A Delsarte–Yudin test of the axes through a cyclic code of length 22 and dimension 6 over GF(3) as a ground state of 1/(r² + 2) on ℝP⁴³

N = 729 undirected axes in ℝ⁴⁴ act as classical particles. Two at an angle θ have the distance r = sin θ. The energy E sums 1/(r² + 2) over all 265356 pairs, and E₀ is its minimum. The candidate is the axes through the sequences of length 22 over GF(3) that obey the linear recurrence with characteristic polynomial z⁶ + z⁵ + 2z⁴ + z + 2, with each symbol replaced by a vertex of an equilateral triangle centred at 0 and the whole vector normalized.

Bounds are rounded outwards (lower ones down, upper ones up). Unlike other decimals, differences from a bound (also as percentages) use its printed value.

Words that differ in w places have the inner product 1 − (3/44)w. The code is linear, and listing it gives each word's partners as 132 at w = 12, 220 at w = 13, 264 at w = 16, 110 at w = 18, 2 at w = 22. For axes these inner products are squared.

With t = cos²θ, a pair has f(t) = 1/(3 − t). The zonal polynomials of ℝP⁴³ are P₁ = (44t − 1)/43, P₂ = (736t² − 92t + 1)/645, P₃ = (8320t³ − 2400t² + 144t − 1)/6063, … Decimals are calculated from unrounded values, and then rounded.
t | partners n | f | P₁ | P₂ | P₃
1/121 | 264 | 121/362 | −7/473 | 283/629563 | 5.0892×10⁻⁶
25/1936 | 220 | 1936/5783 | −19/1892 | −0.00010122 | 7.8710×10⁻⁵
4/121 | 132 | 121/359 | 5/473 | −6037/3147815 | 0.00023720
25/484 | 110 | 484/1427 | 14/473 | −8728/3147815 | 0.00019485
1/4 | 2 | 4/11 | 10/43 | 8/215 | 5/2021
So E/N = ½ Σ n f = 122.210006. The candidate's structure factors S_k = 1 + Σ n P_k are S₁ = 0, S₂ = 350649/572330, S₃ = 1.0764, so it's a 1-design. Any configuration's S_k are sums of squares, and for h = Σ c_k P_k,
2E/N = 729c₀ − h(1) + Σ n (f − h) + Σ_(k≥1) c_k S_k.
A bound needs h ≤ f and c₁, c₂, … ≥ 0.

With S₁ = 0 the 728 partners have the mean t = 685/32032, so Jensen's inequality suggests a tangent nearby. At t = 1/47, f = 47/140 and f′ = 2209/19600, so the tangent is h = 289661/862400 + (94987/862400) P₁. The slack f − h = (2209/19600)(t − 1/47)²/(3 − t) is nonnegative on [0, 1). Hence E₀/N ≥ (729c₀ − h(1))/2 = (729 × 289661/862400 − 4371/9800)/2, and
122.20444 ≤ E₀/N ≤ 122.21001.

These bounds differ by 0.00557, which is 8.8% of the 0.0632 saved over random positions. Of the slack, 15.1% comes from t = 1/121, 5.2% from t = 25/1936, 6.3% from t = 4/121, 34.9% from t = 25/484 and 38.5% from t = 1/4.